Density-matrix conditions for a 10-site piece of the triangular lattice in the Hubbard model

The sites, with one orbital each, lie on a triangular grid:

   1   2   3
 4   5   6   7
   8   9  10

The 19 nearest-neighbour bonds are 1–2–3, 4–5–6–7, 8–9–10, 1–4, 1–5, 2–5, 2–6, 3–6, 3–7, 4–8, 5–8, 5–9, 6–9, 6–10 and 7–10. The Hamiltonian is H = −t Σ hᵢⱼ + U Σ nᵢ↑nᵢ↓, where hᵢⱼ = Σσ (c†ᵢσ cⱼσ + h.c.) hops along a bond. Here t = 1 and U = 12, so energies are in units of t.

We bound E₀, the lowest energy of this finite lattice model with 10 electrons and any spin, by minimizing ⟨H⟩ under conditions that every two-electron density matrix obeys. The dual solutions are verified in interval arithmetic.

Bounds are rounded outwards (lower ones down, upper ones up, after a tiny safety margin that can shift even round values). Gaps, gains and their percentages come from the printed numbers.

The one-electron levels are −4.116, −2.303, −1.414, −0.196, 0, 1.139, 1.303, 1.414, 2 and 2.173, so 10 free electrons close a shell below a gap of 1.139. The best determinant found, with Sᶻ = 1, gives E₀ ≤ −2.314 and a Lanczos vector of spin 0 over 63,504 determinants gives E₀ ≤ −2.999, a correlation energy of 0.685.

Averaged over spin rotations and the four permutations of the sites that preserve H, the one- and two-electron density matrices have 737 distinct entries, which fix ⟨H⟩ and are tied by ⟨Σnᵢ⟩ = 10 and ⟨c†c(Σnᵢ − 10)⟩ = 0. Condition D asks for ⟨A†A⟩ ≥ 0 for every combination A of products cc, which gives blocks of 55 singlet and 45 triplet pairs. Alone, it lets all 45 electron pairs take the ground state of two electrons with the one-body terms divided by 9. That energy is at least −0.8051 for a singlet and −0.7132 for a triplet, so E₀ ≥ 45×(−0.8051) = −36.2295. This puts 8.76 electrons in one orbital.

Q does the same for c†c†, and G for c†c less a constant, with 100 charge and 100 spin operators. T1 and T2 ask for ⟨A†A + AA†⟩ ≥ 0 with A made of ccc or of c†cc, in which three-electron terms cancel; T2 has 1000 spin-½ and 450 spin-3/2 operators. Symmetry splits the blocks further.

conditions | largest block | seconds | E₀ ≥ | gap/correlation energy
DQ | 20 | 0.5 | −7.605 | 672%
DG | 30 | 1.5 | −4.568 | 229%
DQG | 30 | 1.3 | −4.428 | 209%
DQG + T1 | 88 | 5.9 | −3.609 | 89%
DQG + T2 terms within a bond | 37 | 1.8 | −4.121 | 164%
DQG + T2 terms on any two sites | 82 | 2.5 | −3.544 | 80%
DQG + T1 + T2 | 268 | 59 | −3.309 | 45%

The optima found violate the missing conditions by these lowest eigenvalues, for A with a unit vector of coefficients over distinct products of spin orbitals.

optimum | Q (singlet, triplet) | G (charge, spin) | T1 (spin ½, 3/2) | T2 (spin ½, 3/2)
D | −3.7, −3.7 | −8.6, −35 | −3.8, −3.8 | −35, −35
DQ | imposed | −0.91, −1.2 | −0.25, −0.21 | −1.2, −1.2
DG | −0.060, −0.035 | imposed | −0.17, −0.091 | −0.24, −0.16
DQG | imposed | imposed | −0.17, −0.070 | −0.23, −0.16
DQG + T1 | imposed | imposed | imposed | −0.052, −0.074

A most violated T2 operator at the DQG optimum has 1%, 45% and 54% of its weight on one, two and three sites. Of the 1.119 that T1 and T2 gain together, T1 alone brings 73% and T2 within bonds 27%. Taking one block out of DQG lowers its unrounded bound by 0.335 for G's spin block, 0.135 for D's singlets, 0.133 for Q's singlets, 0.078 for G's charge block and 0.002 for Q's triplets, and by under 0.001 for D's triplets. Some of the uncertified optimal moments compare with the symmetry-averaged trial state's as follows.

moment | DQ | DQG | all five | trial state
⟨n₁⟩ | 1.003 | 1.002 | 0.999 | 0.997
⟨n₂⟩ | 1.000 | 1.001 | 1.000 | 1.001
⟨n₄⟩ | 1.003 | 1.002 | 0.998 | 0.998
⟨n₅⟩ | 0.991 | 0.993 | 1.004 | 1.007
⟨n₁↑n₁↓⟩ | 0.026 | 0.026 | 0.023 | 0.019
⟨n₂↑n₂↓⟩ | 0.027 | 0.032 | 0.029 | 0.024
⟨n₄↑n₄↓⟩ | 0.025 | 0.025 | 0.022 | 0.019
⟨n₅↑n₅↓⟩ | 0.026 | 0.034 | 0.036 | 0.031
⟨h₁₂⟩ | 0.581 | 0.464 | 0.424 | 0.391
⟨h₁₄⟩ | 0.725 | 0.461 | 0.436 | 0.420
⟨h₁₅⟩ | 0.508 | 0.374 | 0.267 | 0.217
⟨h₂₅⟩ | 0.560 | 0.389 | 0.287 | 0.197
⟨h₄₅⟩ | 0.394 | 0.346 | 0.239 | 0.175
⟨S₁·S₂⟩ | −0.490 | −0.247 | −0.332 | −0.374
⟨S₁·S₄⟩ | −0.825 | −0.282 | −0.380 | −0.413
⟨S₁·S₅⟩ | −0.377 | −0.123 | −0.115 | −0.113
⟨S₂·S₅⟩ | −0.435 | −0.107 | −0.127 | −0.089
natural occupation 4 | 1.581 | 1.246 | 1.136 | 1.110
natural occupation 5 | 1.377 | 1.142 | 1.028 | 0.998
natural occupation 6 | 0.506 | 0.785 | 0.853 | 0.942
natural occupation 7 | 0.418 | 0.672 | 0.729 | 0.754

As U varies, the first three rungs give these lower bounds.

U | best determinant | trial spin | E₀ ≤ | DQ | DG | DQG | last gap/correlation energy
−4 | −26.918 | 0 | −28.599 | −180.001 | −29.412 | −29.287 | 41%
1 | −13.496 | 0 | −13.621 | −14.078 | −13.704 | −13.692 | 57%
2 | −10.945 | 0 | −11.445 | −12.729 | −11.779 | −11.730 | 57%
4 | −6.301 | 0 | −7.882 | −10.921 | −9.047 | −8.911 | 65%
8 | −3.417 | 0 | −4.261 | −8.862 | −6.106 | −5.943 | 199%
16 | −1.743 | 0 | −2.305 | −6.712 | −3.631 | −3.509 | 214%